Local energies for hard-core bosons on a graph of seven sites and 16 bonds

The bonds ⟨ij⟩ are 1–2, 1–3, 1–4, 2–3, 2–4, 2–5, 2–6, 3–4, 3–5, 3–6, 4–5, 4–6, 4–7, 5–6, 5–7, 6–7. N bosons, at most one to a site, have H = Σ [V nᵢnⱼ − t(bᵢ†bⱼ + bⱼ†bᵢ)]. Enclose the lowest eigenvalue E₀ for
  (a) N = 5; t = 2; V = 1
  (b) N = 5; t = 3; V = −4

Bounds are rounded outwards (lower ones down, upper ones up). Percentages come from the rounded numbers as printed.

(a) No off-diagonal element is positive, so by Perron–Frobenius some ground state is nonnegative and has every symmetry. Up to the site permutations (1 7)(2 5 3 6) and (2 3), the amplitudes (with their weights) are ψ₁ on 1111100 (4), ψ₂ on 1111001 (2), ψ₃ on 1110110 (2), ψ₄ on 1110101 (4), ψ₅ on 1101110 (4), ψ₆ on 1101101 (4), ψ₇ on 0111110 (1). The weight w counts the configurations that share an amplitude. H is symmetric for the squared norm Σ wψ², and ⟨H⟩ = Σ wψ(Hψ)/Σ wψ². On the amplitudes, H acts as
  (Hψ)₁ = 7ψ₁ − 2ψ₂ − 2ψ₃ − 2ψ₄ − 4ψ₅
  (Hψ)₂ = −4ψ₁ + 7ψ₂ − 4ψ₄ − 8ψ₆
  (Hψ)₃ = −4ψ₁ + 8ψ₃ − 4ψ₄ − 4ψ₅ − 2ψ₇
  (Hψ)₄ = −2ψ₁ − 2ψ₂ − 2ψ₃ − 2ψ₅ − 4ψ₆
  (Hψ)₅ = −4ψ₁ − 2ψ₃ − 2ψ₄ + 6ψ₅ − 4ψ₆ − 2ψ₇
  (Hψ)₆ = −4ψ₂ − 4ψ₄ − 4ψ₅ + 3ψ₆
  (Hψ)₇ = −4ψ₃ − 8ψ₅ + 10ψ₇
The row sums are −3, −9, −6, −12, −8, −9, −2, so E₀ ≥ −12 (Gershgorin).

For any positive ψ, the lowest level is a weighted average of the entry-by-entry ratios Hψ/ψ, as the overlap of ψ with that nonnegative ground state shows. So the least ratio is a lower bound (Barta), while ⟨H⟩ is an upper bound. ψ = (3, 5, 4, 6, 4, 5, 3) gives Hψ = (−25, −41, −26, −52, −34, −45, −18), with ratios of about −8.33, −8.2, −6.5, −8.67, −8.5, −9, −6. The least gives E₀ ≥ −9, and ⟨H⟩ = (−300 − 410 − 208 − 1248 − 544 − 900 − 54)/(36 + 50 + 32 + 144 + 64 + 100 + 9) = −3664/435 ≤ −8.4229.

ψ = (7, 12, 8, 14, 9, 12, 6) gives Hψ = (−55, −96, −68, −120, −78, −104, −44), with ratios of about −7.86, −8, −8.5, −8.57, −8.67, −8.67, −7.33. The least gives E₀ ≥ −26/3 ≥ −8.6667, and ⟨H⟩ = (−1540 − 2304 − 1088 − 6720 − 2808 − 4992 − 264)/(196 + 288 + 128 + 784 + 324 + 576 + 36) = −93/11 ≤ −8.4545.

ψ = (31, 54, 37, 65, 42, 56, 27) gives Hψ = (−263, −454, −310, −552, −354, −476, −214), with ratios of about −8.48, −8.41, −8.38, −8.49, −8.43, −8.5, −7.93. The least gives E₀ ≥ −17/2 = −8.5, and ⟨H⟩ = (−32612 − 49032 − 22940 − 143520 − 59472 − 106624 − 5778)/(3844 + 5832 + 2738 + 16900 + 7056 + 12544 + 729) ≤ −8.4599.

Hence −8.5 ≤ E₀ ≤ −8.4599, a gap of 0.28% of the trial energy's depth below the best unsymmetrized configuration (at 6). Numerically (uncertified) E₀ ≈ −8.4604, so the lower bound has 99% of the slack.

(b) Now
  (Hψ)₁ = −39ψ₁ − 3ψ₂ − 3ψ₃ − 3ψ₄ − 6ψ₅
  (Hψ)₂ = −6ψ₁ − 28ψ₂ − 6ψ₄ − 12ψ₆
  (Hψ)₃ = −6ψ₁ − 32ψ₃ − 6ψ₄ − 6ψ₅ − 3ψ₇
  (Hψ)₄ = −3ψ₁ − 3ψ₂ − 3ψ₃ − 33ψ₄ − 3ψ₅ − 6ψ₆
  (Hψ)₅ = −6ψ₁ − 3ψ₃ − 3ψ₄ − 35ψ₅ − 6ψ₆ − 3ψ₇
  (Hψ)₆ = −6ψ₂ − 6ψ₄ − 6ψ₅ − 34ψ₆
  (Hψ)₇ = −6ψ₃ − 12ψ₅ − 40ψ₇
The row sums are −54, −52, −53, −51, −56, −52, −58, so E₀ ≥ −58.

ψ = (4, 3, 4, 3, 4, 3, 5) gives Hψ = (−210, −162, −209, −162, −218, −162, −272), with ratios −52.5, −54, −52.25, −54, −54.5, −54, −54.4. The least gives E₀ ≥ −109/2 = −54.5, and ⟨H⟩ = (−3360 − 972 − 1672 − 1944 − 3488 − 1944 − 1360)/(64 + 18 + 32 + 36 + 64 + 36 + 25) = −268/5 = −53.6.

ψ = (11, 9, 11, 9, 12, 9, 15) gives Hψ = (−588, −480, −589, −480, −645, −486, −810), with ratios of about −53.45, −53.33, −53.55, −53.33, −53.75, −54, −54. The least gives E₀ ≥ −54, and ⟨H⟩ = (−25872 − 8640 − 12958 − 17280 − 30960 − 17496 − 12150)/(484 + 162 + 242 + 324 + 576 + 324 + 225) ≤ −53.6397.

ψ = (51, 42, 52, 42, 57, 43, 73) gives Hψ = (−2739, −2250, −2783, −2250, −3060, −2308, −3916), with ratios of about −53.71, −53.57, −53.52, −53.57, −53.68, −53.67, −53.64. The least gives E₀ ≥ −913/17 ≥ −53.7059, and ⟨H⟩ = (−558756 − 189000 − 289432 − 378000 − 697680 − 396976 − 285868)/(10404 + 3528 + 5408 + 7056 + 12996 + 7396 + 5329) ≤ −53.6429.

Hence −53.7059 ≤ E₀ ≤ −53.6429, a gap of 0.46% of the trial energy's depth below the best unsymmetrized configuration (at −40). Numerically E₀ ≈ −53.6432, so the lower bound has over 99% of the slack.